Beyond T2 with three-electron density matrices: nitryl fluoride (NO₂F) with N–O1 at 1.7 Å, (8e, 7o)

The model geometry is planar C2v, with these bond lengths in Å: N–F 1.43; each N–O 1.17. Angle: O1–N–O2 135°. From there N–O1 is set to 1.7 Å, the pieces moving rigidly. H is the Coulomb Hamiltonian of 8 electrons in the 7 natural orbitals of a ¹A′ CASSCF/cc-pVDZ solution, with 12 inner orbitals (11 a′, 1 a″) kept full. This finite model is defined by its integrals in double precision, and its lower bounds say nothing about the continuum.

Orbitals (Cs labels; main atomic weights):
1 (a′): σ(N–O2); O2 2p 52%, N 2s 24%
2 (a″): π(N–O); N 2p 48%, O2 2p 27%
3 (a′): σ(N–O1); N 2p 38%, O1 2p 28%, N 2s 18%
4 (a″): nonbonding π; O1 2p 63%, O2 2p 34%
5 (a″): π*(N–O); N 2p 48%, O2 2p 37%
6 (a′): σ*(N–O1); O1 2p 69%, N 2s 14%
7 (a′): σ*(N–O2); N 2p 36%, O2 2p 31%

The determinant Φ with occupations |2222000⟩ lies at −303.2938 hartree. E is H's lowest singlet eigenvalue, in millihartree (mEh) from there, and −E will be called the correlation energy. How much of the gap that the two-electron conditions leave do the four three-electron conditions close, and which of them matter?

Energy bounds are rounded outwards (lower ones down, upper ones up). The gaps and percentages that follow come from the printed numbers, except the last sentence's shares, which are rounded to add up to 100%.

⟨H⟩ is linear in the one- and two-electron density matrices (the moments), so its minimum under conditions that every state obeys is a lower bound, here certified in interval arithmetic. The minimizing moments are called the optimum. With annihilators a, occupations n = a†a and their total N, ⟨B†B⟩ ≥ 0 for any linear combination B of monomials aa (D), a†a† (Q) or a†a (G). For aaa (T1) or a†aa (T2), the three-electron terms cancel in ⟨B†B + BB†⟩ ≥ 0. The moments are spin-invariant, and obey the sum rules ⟨X(N − 8)⟩ = ⟨XS_z⟩ = 0 for X = 1 or a†a.

Full CI (254 ¹A′ functions) gives a state Ψ with the leading weights |2222000⟩ 0.878, |2211110⟩ 0.024, |2220200⟩ 0.019, |2112110⟩ 0.018, |2202020⟩ 0.012, |2022200⟩ 0.0099. Ψ proves E ≤ −162.9090 and is numerically exact, so a lower bound's gap to that is its own slack. With two-electron moments alone:
conditions | E ≥ | gap | gap over −E | seconds
DQG | −186.6 | 23.691 | 15% | 0.1
DQG+T1 | −173.17 | 10.261 | 6.3% | 0.3
DQG+T1+T2 | −165.27 | 2.361 | 1.4% | 1.6

T1 and T2 each ask only that a sum of two squares be positive. With three-electron moments as further unknowns, each square can be held positive alone: ⟨B†B⟩ ≥ 0 for B of type aaa (D3) and a†a†a† (Q3), which add up to T1, and a†aa (E3) and a†a†a (F3), which add up to T2. The sum rules, now also with X = a†a†aa, tie the 56 electron triples to the 28 pairs. The unknowns grow from 353 to 3,871, and the new conditions are matrices of these sizes, by spatial symmetry.
operators | a′ | a″
D3, Q3, spin 1/2 | 56 | 56
D3, Q3, spin 3/2 | 16 | 19
E3, F3, spin 1/2 | 172 | 171
E3, F3, spin 3/2 | 72 | 75

Each line below adds some of them to DQG+T1+T2. An eigenvalue is the least value of a condition's mean square over B with coefficients of norm 1, and the last column has those below −10⁻⁵ of the conditions left out, at the optimum found. That optimum is uncertified. Its three-electron moments do not enter ⟨H⟩ and need not be unique, so one violated inequality can sometimes be mended at no cost, even where the whole condition cannot.
added | E ≥ | gap over −E | share of the DQG+T1+T2 gap closed | seconds | eigenvalues
D3 and Q3 | −165.26 | 1.4% | 0.4% | 36 | E3 −0.011, F3 −0.013
E3 | −164.065 | 0.71% | 51% | 35 | Q3 −0.0025, F3 −0.0031
F3 | −163.141 | 0.14% | 90% | 39 | D3 −0.00018, Q3 −0.00010, E3 −0.00045
E3 and F3 | −163.0063 | 0.060% | 96% | 46 | Q3 −0.00008
all four | −162.9798 | 0.043% | 97% | 48 | –

With D3 and Q3, the optimum violates F3, for example on orbitals 4 [nonbonding π], 5 [π*(N–O)] and 6 [σ*(N–O1)]. Take B₁ = a†₅↑a†₆↑a₄↓, B₂ = a†₄↑a†₆↑a₅↓ and B₃ = a†₄↑a†₅↑a₆↓.
rounded mean of | Ψ | optimum
B₁†B₁ = n₄↓(1−n₅↑)(1−n₆↑) = n₄↓ − n₄↓n₅↑ − n₄↓n₆↑ + n₄↓n₅↑n₆↑ | 0.8882 | 0.8808
B₂†B₂ = (1−n₄↑)n₅↓(1−n₆↑) | 0.0239 | 0.0247
B₃†B₃ = (1−n₄↑)(1−n₅↑)n₆↓ | 0.0037 | 0.0029
B₁†B₂ = −(1−n₆↑)a†₄↑a†₄↓a₅↓a₅↑ | 0.1310 | 0.1349
B₁†B₃ = (1−n₅↑)a†₄↑a†₄↓a₆↓a₆↑ | −0.0461 | −0.0409
B₂†B₃ = −(1−n₄↑)a†₅↑a†₅↓a₆↓a₆↑ | −0.0052 | −0.0033
For B = B₁ − 4B₂ + 6B₃, the last column gives ⟨B†B⟩ = 0.8808 + 16×0.0247 + 36×0.0029 − 8×0.1349 − 12×0.0409 + 48×0.0033 = −0.0312, against 0.0522 in Ψ. T2 lets this pass, because the optimum's ⟨BB†⟩ is about 1.3, which makes up for it. Imposing this 3×3 block alone gains next to nothing.

With E3, the optimum violates F3, for example on orbitals 2 [π(N–O)] and 4 [nonbonding π]. For B = a†₂↑a†₄↑a₄↓, B†B = (1−n₂↑)(1−n₄↑)n₄↓ = n₄↓ − n₂↑n₄↓ − n₄↑n₄↓ + n₂↑n₄↑n₄↓ has the rounded mean 0.0000 in Ψ, but −0.0003 in that optimum. T2 lets this pass, because the optimum's ⟨BB†⟩ is about 0.016, which makes up for it. Imposing this inequality alone gives E ≥ −164.062, closing 0.3% of the gap of that rung.

The optima can be compared with Ψ. In this selection, n with no arrow counts both spins, and S is an orbital's spin.
rounded mean of | Ψ | all four | DQG+T1+T2 | DQG
n₁ | 1.979 | 1.979 | 1.978 | 1.975
n₂ | 1.940 | 1.940 | 1.938 | 1.918
n₃ | 1.914 | 1.914 | 1.906 | 1.891
n₄ | 1.910 | 1.910 | 1.902 | 1.866
n₅ | 0.140 | 0.140 | 0.150 | 0.182
n₆ | 0.093 | 0.093 | 0.102 | 0.137
n₇ | 0.024 | 0.024 | 0.025 | 0.030
a†₅↑a†₅↓a₄↓a₄↑ | −0.135 | −0.135 | −0.139 | −0.152
a†₆↑a†₆↓a₃↓a₃↑ | −0.111 | −0.111 | −0.119 | −0.151
a†₅↑a†₅↓a₂↓a₂↑ | −0.097 | −0.097 | −0.097 | −0.112
S₃·S₆ | −0.031 | −0.031 | −0.030 | −0.029
S₄·S₅ | −0.020 | −0.020 | −0.023 | −0.036

So −162.9798 ≤ E ≤ −162.9090. The three-electron conditions divide the gap by about 2.361/0.0708 = 33, for 30 times the run time. What is left is the sum of the certificate's squares in Ψ. In the one found, before rounding, F3 holds 59%, E3 holds 32% and Q3 holds 9%.